Building the Kantorovich potential of four atoms on 8 sites of a honeycomb lattice

A finite lattice model has four atoms, at most one per site. Along two unit vectors at 60°, the sites are A (1,0), B (3,0), C (1,1), D (2,1), E (0,2), F (2,2), G (0,3), H (1,3):

  A   B
   C D
  E   F
   G H

The soft-core pair energy 200/(1 + r⁶/27) is rounded to w = 193, 100, 59, 15, 7 at squared distances r² = 1, 3, 4, 7, 9. The mean occupations are ρ = A 0.2, B 0.3, C 0.4, D 0.9, E 0.5, F 0.4, G 0.8, H 0.5. A plan is a mixture of configurations (lists of occupied sites) with these means, and V is the least mean repulsion of any plan. No quantum state with these occupations has less.

The pair energies are
   B   C   D   E   F   G   H
A 59 193 100 100  15  15   7
B    100 193  15 100   7  15
C        193 193 100 100  59
D            100 193  59 100
E                 59 193 100
F                    100 193
G                        193

Given any potential u on the sites, call a configuration's repulsion minus its sum of u its net energy. If c is the lowest of the 70 net energies, averaging gives V ≥ c + Σ u_i ρ_i. Start from u = 0. The lowest configurations are ABEH, ABFG, ABGH, so V ≥ c = 59 + 100 + 7 + 15 + 15 + 100 = 296.

If every lowest configuration has at most k atoms in a set S, but ρ(S) > k, raising u on S by δ gains δ(ρ(S) − k), until a fuller configuration ties. Each step scans many sets for an S with a large gain. It lists the configurations that are lowest, then one that ties with them soonest and its present net energy.
1. S = CDEFGH has ρ = 3.5 but gets 2 from ABEH, ABFG, ABGH. ADGH has 3 there, at 474, so δ = 178. Now u = (0, 0, 178, 178, 178, 178, 178, 178), c = −60, V ≥ 563.
2. S = CDEG has ρ = 2.6 but gets at most 2 from ABEH, ABFG, ABGH, ADGH, AEFH, BCGH, BEFG. CDGH has 3 there, at 704 − 178 − 178 − 178 − 178 = −8, so δ = 52. Now u = (0, 0, 230, 230, 230, 178, 230, 178), c = −164, V ≥ 594.2.
3. S = BD has ρ = 1.2 but gets 1 from ADGH, BCGH, BEFG, CDGH, DEFG. BDEG has 2 there, at 567 − 230 − 230 − 230 = −123, so δ = 41. Now u = (0, 41, 230, 271, 230, 178, 230, 178), c = −205, V ≥ 602.4.
4. S = ABCDF has ρ = 2.2 but gets 2 from ADGH, BCGH, BDEG, BEFG, CDGH, DEFG. ADFG has 3 there, at 482 − 271 − 178 − 230 = −197, so δ = 8. Now u = (8, 49, 238, 279, 230, 186, 230, 178), c = −221, V ≥ 604.
5. S = ABCDEFH has ρ = 3.2 but gets 3 from ADFG, ADGH, BCGH, BDEG, BEFG, CDGH, DEFG. BCEH has 4 there, at 482 − 49 − 238 − 230 − 178 = −213, so δ = 8. Now u = (16, 57, 246, 287, 238, 194, 230, 186), c = −245, V ≥ 605.6.

The lowest configurations can now be mixed into ρ, and such a plan attains the bound:
probability | configuration | repulsion | sum of u
0.3 | CDGH | 193 + 100 + 59 + 59 + 100 + 193 = 704 | 949
0.2 | ADFG | 100 + 15 + 15 + 193 + 59 + 100 = 482 | 727
0.2 | DEFG | 100 + 193 + 59 + 59 + 193 + 100 = 704 | 949
0.1 | BCEH | 100 + 15 + 15 + 193 + 59 + 100 = 482 | 727
0.1 | BDEG | 193 + 15 + 7 + 100 + 59 + 193 = 567 | 812
0.1 | BDEH | 193 + 15 + 15 + 100 + 100 + 100 = 523 | 768
Hence V = 0.3·704 + 0.2·482 + 0.2·704 + 0.1·482 + 0.1·567 + 0.1·523 = 605.6, which is 159.61 below the mean field, Σ_{i<j} w_ij ρ_i ρ_j = 765.21. Relative to that 159.61, the gap was 194% initially, 27% after step 1, 2.0% after step 3 and 1.0% after step 4.

Other starting points would have given:
trial potential | u, rounded | lowest | V ≥ | gap
the Hartree potential Σ_{j≠i} w_ij ρ_j | 256, 286, 488, 380, 420, 453, 331, 401 | BCEH | 417.7 | 118%
the Fermi–Amaldi potential, 3/4 of Σ_{j≠i} w_ij ρ_j | 192, 215, 366, 285, 315, 340, 248, 301 | ABEH | 421.2 | 116%
the potential of ρ less the one unit of charge nearest the site (its own first) | 139, 151, 373, 360, 323, 337, 293, 305 | BCEH | 559.5 | 29%